Two-sided bounds for a Dirac particle in the Hulthén potential

In the continuum in three dimensions (ħ = c = 1, unit mass), the radial Dirac equations are G′ + κG/r = (1 + E − V)F and F′ − κF/r = (1 − E + V)G, with V = −0.12/(e^(0.2r) − 1). The less singular solution is taken at r = 0. Bound the lowest level above −1 for κ = −1 (1s1/2), κ = −2 (2p3/2) and κ = 1 (2p1/2). Errors are relative to the binding energy 1 − E.

Bounds are rounded outwards (lower ones down, upper ones up). Errors come from the printed numbers.

Eliminating F shows that Q = ∫[(G′ + κG/r)²/(1 + E − V) + (1 − E + V)G²] dr vanishes on an eigenfunction. Its denominator is positive for E > −1, as V ≤ 0. Completing the square with any guess y(r) for −F/G gives Q ≥ ∫(1 + y²)(L − E)G² dr, where L = V + (1 − y² + y′ − 2κy/r)/(1 + y²). So E ≥ inf L. Since Q falls as E rises, any G with Q < 0 at a trial energy under 1 puts a level below it (Talman's minimax). Averages are taken in G². From a simple start, and with coefficients from convex optimization, each step adds the term that does best and can be rounded and proved in interval arithmetic, with near ties going to the shorter formula. A few of the others, picked by rank, are compared with it, using unrounded and uncertified optima. The tables give L at a few radii, the lower bound's error, and the time to round and prove it. Errors are measured from the middle of a validated node count's interval.

Take κ = −1 (1s1/2). As V ≥ −0.6/r, E ≥ √(1 − 0.6²) ≥ 0.800 (39%).
1. With y = 1/3, L = V + (8/9 + 2/(3r))/(10/9) ≥ 0.8, tightest at r = ∞.
2. Adding r/(10 + r) removes 96% of the error. That gain would be 99% as large with e^(−0.1r) and 19% with r/√(0.04 + r²). With y = 0.338 − 0.057r/(10 + r), y′ + 2y/r = 0.676/r − 0.114(15 + r)/(10 + r)² and L ≥ 0.8533, tightest at r ≈ 1.3.
3. Adding e^(−0.2r) removes 98% of the error. That gain would be 99.5% as large with r e^(−0.1r) and 30% with r/(0.5 + r). With y = 0.4 − 0.1548r/(10 + r) − 0.06646e^(−0.2r), y′ + 2y/r = 0.8/r − 0.3096(15 + r)/(10 + r)² + 0.013292(r − 10)e^(−0.2r)/r and L ≥ 0.85561, tightest at r ≈ 0.82 and 3.7.
4. Adding e^(−0.5r) removes 97% of the error. That gain would be 98% as large with r e^(−0.5r) and 42% with r e^(−5r). With y = 0.3688 − 0.09652r/(10 + r) − 0.033148e^(−0.2r) − 0.0023126e^(−0.5r), y′ + 2y/r = 0.7376/r − 0.19304(15 + r)/(10 + r)² + 0.0066296(r − 10)e^(−0.2r)/r + 0.0011563(r − 4)e^(−0.5r)/r and L ≥ 0.8556619, tightest at r ≈ 0.69 and 2.8.
A node count gives 0.85566374 < E < 0.85566375.
step | L(0.3) | L(0.9) | L(1.9) | L(3.6) | L(7) | error | time
1 | 0.859 | 0.858 | 0.856 | 0.853 | 0.846 | 39% | 20 ms
2 | 0.8657 | 0.8539 | 0.8540 | 0.8570 | 0.8607 | 1.6% | 60 ms
3 | 0.855926 | 0.855612 | 0.855654 | 0.855613 | 0.856106 | 0.037% | 0.2 s
4 | 0.8556685 | 0.8556623 | 0.8556627 | 0.8556630 | 0.8556829 | 0.0013% | 0.3 s
G = r e^(−0.71r) has ⟨V⟩ ≈ −0.370198 and ⟨0.71²/(1.8603 − V)⟩ ≈ 0.230473, whose sum is below −0.1397, so E ≤ 0.8603 (3.2%). G = r^0.8 e^(−0.591r) has ⟨V⟩ ≈ −0.387615398 and ⟨(0.2/r + 0.591)²/(1.85567 − V)⟩ ≈ 0.243284325, whose sum is below −0.14433, so E ≤ 0.85567 (0.0043%). The Schrödinger equation gives about 0.8750, rest mass included, which these bounds exclude even without the node count.

Take κ = −2 (2p3/2). As V ≥ −0.6/r, E ≥ √(1 − (0.6/2)²) ≥ 0.9539 (1490%).
1. With y = 0.1536 − 0.183r/√(2500 + r²), y′ + 4y/r = 0.6144/r − 0.732(3125 + r²)/(2500 + r²)^(3/2) and L ≥ 0.99691, tightest at r ≈ 11.
2. Adding r/√(400 + r²) removes 73% of the error. That gain would be 90% as large with r/(400 + r²). With y = 0.1543 − 0.11r/√(2500 + r²) − 0.03153r/√(400 + r²), y′ + 4y/r = 0.6172/r − 0.44(3125 + r²)/(2500 + r²)^(3/2) − 0.12612(500 + r²)/(400 + r²)^(3/2) and L ≥ 0.997054, tightest at r ≈ 5.4 and 18.
3. Adding r/(400 + r²) removes 95% of the error. That gain would be 69% as large with r/√(100 + r²). With y = 0.1537 + 0.02r/√(2500 + r²) − 0.13763r/√(400 + r²) + 1.13214r/(400 + r²), y′ + 4y/r = 0.6148/r + 0.08(3125 + r²)/(2500 + r²)^(3/2) − 0.55052(500 + r²)/(400 + r²)^(3/2) + 1.13214(2000 + 3r²)/(400 + r²)² and L ≥ 0.9971048, tightest at r ≈ 4.3, 11 and 25.
A node count gives 0.99710729 < E < 0.99710730.
step | L(2) | L(5.6) | L(10) | L(18) | L(30) | error | time
1 | 0.99698 | 0.99698 | 0.99692 | 0.99715 | 0.99826 | 6.8% | 0.1 s
2 | 0.997512 | 0.997056 | 0.997098 | 0.997055 | 0.997371 | 1.8% | 0.1 s
3 | 0.9971551 | 0.9971061 | 0.9971052 | 0.9971074 | 0.9971085 | 0.086% | 0.3 s
G = r² e^(−0.24r) has ⟨V⟩ ≈ −0.0308309 and ⟨0.24²/(1.99758 − V)⟩ ≈ 0.0284049, whose sum is below −0.00242, so E ≤ 0.99758 (16%). G = r^1.64 e^(−0.196r) has ⟨V⟩ ≈ −0.0311675 and ⟨(0.36/r + 0.196)²/(1.99726 − V)⟩ ≈ 0.0284203, whose sum is below −0.00274, so E ≤ 0.99726 (5.3%).

Take κ = 1 (2p1/2).
1. With y = −0.02 − e^(−0.5r), y′ − 2y/r = 0.04/r + (2/r + 0.5)e^(−0.5r) and L ≥ 0.98501, tightest at r ≈ 1.5 and 7.2.
2. Adding 1/(0.5 + r) removes 70% of the error. That gain would be 83% as large with r/(0.25 + r²). With y = 0.065 − 0.4e^(−0.5r) − 0.838/(0.5 + r), y′ − 2y/r = −0.13/r + 0.2(4 + r)e^(−0.5r)/r + 3.352(1 + 3r)/(r(1 + 2r)²) and L ≥ 0.99143, tightest at r ≈ 2.0, 6.8 and ∞.
3. Adding r/(20 + r) removes 88% of the error. That gain would be 92% as large with e^(−0.05r). With y = 0.184 − 0.007e^(−0.5r) − 1.541/(0.5 + r) − 0.153r/(20 + r), y′ − 2y/r = −0.368/r + 0.0035(4 + r)e^(−0.5r)/r + 6.164(1 + 3r)/(r(1 + 2r)²) + 0.306(10 + r)/(20 + r)² and L ≥ 0.99386, tightest at r ≈ 6.2 and 32.
A node count gives 0.9942050 < E < 0.9942051.
step | L(2) | L(4.3) | L(8.2) | L(14) | L(30) | error | time
1 | 0.99150 | 0.99489 | 0.98563 | 0.99480 | 1.00024 | 159% | 60 ms
2 | 0.99162 | 0.99351 | 0.99185 | 0.99533 | 0.99529 | 48% | 0.1 s
3 | 0.99523 | 0.99415 | 0.99401 | 0.99438 | 0.99389 | 6.0% | 0.2 s
G = r² e^(−0.29r) has ⟨V⟩ ≈ −0.0430317 and ⟨(3/r − 0.29)²/(1.99545 − V)⟩ ≈ 0.0384744, whose sum is below −0.00455, so E ≤ 0.99545 (21%). G = r^1.39 e^(−0.208r) has ⟨V⟩ ≈ −0.04641500 and ⟨(2.39/r − 0.208)²/(1.99427 − V)⟩ ≈ 0.04068482, whose sum is below −0.00573, so E ≤ 0.99427 (1.1%).

Without the node counts, the best bounds above put E(−2) − E(−1) between 0.14143 and 0.14160, and E(1) − E(−2) between −0.00340 and −0.00283, which fixes the sign of this spin–orbit splitting.